24 free fermions in a floor plan of twelve rectangles

A B C · ·
D E F G ·
H I J K L

The lettered columns are 1, 2, 1, 1 and 2 wide, and the rows, from the top, 1, 1 and 1 high. Spinless fermions fill the lowest 24 levels λₙ of the continuum −∇² in their union, which has hard walls. Bound each level and the total energy. Is Weyl's two-term formula a bound?

Bounds are rounded outwards (lower ones down, upper ones up). Gaps and percentages come from the printed numbers.

With area 16, the Li–Yau bound on the sum is 2π×24²/16 ≥ 226.1. Cutting the region into rectangles, and freeing each side that isn't entirely wall, lowers every level. A rectangle's levels are π² times the sum of (half-waves/length)² along x and y:

piece | size | hard on | levels/π²
ABCDEFHIJ | 4×3 | left, bottom, top | (1/8)² + (1/3)² = 73/576; (3/8)² + (1/3)² = 145/576; (1/8)² + (2/3)² = 265/576; (5/8)² + (1/3)² = 289/576; (3/8)² + (2/3)² = 337/576; (5/8)² + (2/3)² = 481/576; (7/8)² + (1/3)² = 505/576; (1/8)² + 1 = 65/64; (3/8)² + 1 = 73/64; (7/8)² + (2/3)² = 697/576; (9/8)² + (1/3)² = 793/576; (5/8)² + 1 = 89/64; (9/8)² + (2/3)² = 985/576; (7/8)² + 1 = 113/64; (1/8)² + (4/3)² = 1033/576; (3/8)² + (4/3)² = 1105/576; (11/8)² + (1/3)² = 1153/576; (5/8)² + (4/3)² = 1249/576; too high: (9/8)² + 1 = 145/64
GK | 1×2 | bottom, top | 0 + (1/2)² = 1/4; 0 + 1 = 1; 1 + (1/2)² = 5/4; 1 + 1 = 2; too high: 0 + (3/2)² = 9/4
L | 2×1 | right, bottom, top | (1/4)² + 1 = 17/16; (3/4)² + 1 = 25/16; too high: (5/4)² + 1 = 41/16

Hard partitions raise every level:

piece | size | levels/π²
ABCDEFHIJ | 4×3 | (1/4)² + (1/3)² = 25/144; (1/2)² + (1/3)² = 13/36; (1/4)² + (2/3)² = 73/144; (3/4)² + (1/3)² = 97/144; (1/2)² + (2/3)² = 25/36; (3/4)² + (2/3)² = 145/144; (1/4)² + 1 = 17/16; 1 + (1/3)² = 10/9; (1/2)² + 1 = 5/4; 1 + (2/3)² = 13/9; (3/4)² + 1 = 25/16; (5/4)² + (1/3)² = 241/144; (1/4)² + (4/3)² = 265/144; 1 + 1 = 2; (5/4)² + (2/3)² = 289/144; (1/2)² + (4/3)² = 73/36; (3/4)² + (4/3)² = 337/144; (3/2)² + (1/3)² = 85/36; (5/4)² + 1 = 41/16; (3/2)² + (2/3)² = 97/36; too high: 1 + (4/3)² = 25/9
GK | 1×2 | 1 + (1/2)² = 5/4; 1 + 1 = 2; too high: 1 + (3/2)² = 13/4
L | 2×1 | (1/2)² + 1 = 5/4; 1 + 1 = 2; too high: (3/2)² + 1 = 13/4

Crouzeix–Raviart levels μₙ on triangles of diameter at most h give 1/λₙ ≤ 1/μₙ + (0.1893h)² (Liu). This proves λ₃₀ ≥ 29.1, which lets the Lehmann–Goerisch method turn 29 piecewise polynomial Ritz functions into lower bounds. Level by level, there are four lower bounds and two upper ones:

n | ≥ cut | ≥ enclosing 7×3 box | ≥ Liu | ≥ Lehmann | ≤ Ritz | ≤ partitioned
1 | 1.25 | 1.29 | 1.60 | 1.6076 | 1.6077 | 1.72
2 | 2.46 | 1.90 | 3.01 | 3.0324 | 3.0325 | 3.57
3 | 2.48 | 2.90 | 4.69 | 4.7191 | 4.7192 | 5.01
4 | 4.54 | 4.31 | 5.13 | 5.1642 | 5.1643 | 6.65
5 | 4.95 | 4.58 | 6.62 | 6.6703 | 6.6704 | 6.86
6 | 5.77 | 5.19 | 7.32 | 7.3882 | 7.3884 | 9.94
7 | 8.24 | 6.13 | 9.56 | 9.6701 | 9.6702 | 10.49
8 | 8.65 | 6.19 | 9.91 | 10.0236 | 10.0238 | 10.97
9 | 9.86 | 7.60 | 10.38 | 10.4795 | 10.4796 | 12.34
10 | 10.02 | 8.34 | 11.54 | 11.6688 | 11.6689 | 12.34
11 | 10.48 | 9.42 | 11.67 | 11.7977 | 11.7979 | 12.34
12 | 11.25 | 10.07 | 12.97 | 13.1425 | 13.1426 | 14.26
13 | 11.94 | 10.67 | 13.53 | 13.7275 | 13.7277 | 15.43
14 | 12.33 | 10.96 | 14.90 | 15.1534 | 15.1536 | 16.52
15 | 13.58 | 11.63 | 15.90 | 16.1422 | 16.1425 | 18.17
16 | 13.72 | 11.68 | 16.53 | 16.8210 | 16.8212 | 19.74
17 | 15.42 | 13.09 | 17.86 | 18.1112 | 18.1118 | 19.74
18 | 16.87 | 13.98 | 18.83 | 19.1743 | 19.1748 | 19.74
19 | 17.42 | 14.25 | 19.35 | 19.7391 | 19.7393 | 19.81
20 | 17.70 | 14.90 | 19.50 | 19.8253 | 19.8264 | 20.02
21 | 18.93 | 17.12 | 20.78 | 21.1852 | 21.1868 | 23.10
22 | 19.73 | 17.27 | 21.98 | 22.4318 | 22.4335 | 23.31
23 | 19.75 | 17.41 | 22.44 | 22.9621 | 22.9639 | 25.30
24 | 21.40 | 17.74 | 24.23 | 24.8412 | 24.8448 | 26.60

Below, bracketing sums the cut and partitioned columns, and the finer Liu row and the last row sum theirs. The other rows are separate runs. Rows with a polynomial degree use Lehmann–Goerisch and Ritz, on meshes that are plain or graded towards the re-entrant corners. Liu's totals are compared with the last upper bound.

method | size | total ≥ | total ≤ | gap/upper | time
bracketing | 3 and 3 pieces | 278 | 354 | 21% | –
Liu, h = 0.50 | 508 edges | 260.3 | – | 20% | 90 ms
Liu, h = 0.13 | 8368 edges | 320.2 | – | 1.6% | 1.8 s
degree 2 | 157 functions | no bound, as Ritz value 29 is 32.76 | 350.8 | – | 10 ms
degree 3 | 367 functions | 297 | 328 | 9.5% | 50 ms
degree 3, graded | 571 functions | 306 | 327 | 6.4% | 90 ms
degree 5, graded | 2211 functions | 325.478 | 325.492 | 0.0043% | 0.3 s

With perimeter 20, Weyl's (16λ − 20√λ)/(4π) = n − 1/2 gives 2.28, 3.52, 4.66, 5.74, 6.79, 7.81, 8.82, 9.80, 10.8, 11.7, 12.7, 13.7, 14.6, 15.5, 16.5, 17.4, 18.3, 19.2, 20.1, 21.1, 22.0, 22.9, 23.8, 24.7. It is over 0.6% too high for n = 1, 2, 4, 5, 6, 9, 11, 12, 13, 14, 15, 16, 17, 19, 20, 21, 22 and 23 and over 0.6% too low for n = 3, 7 and 8, so it bounds the levels from neither side. Its total is 334.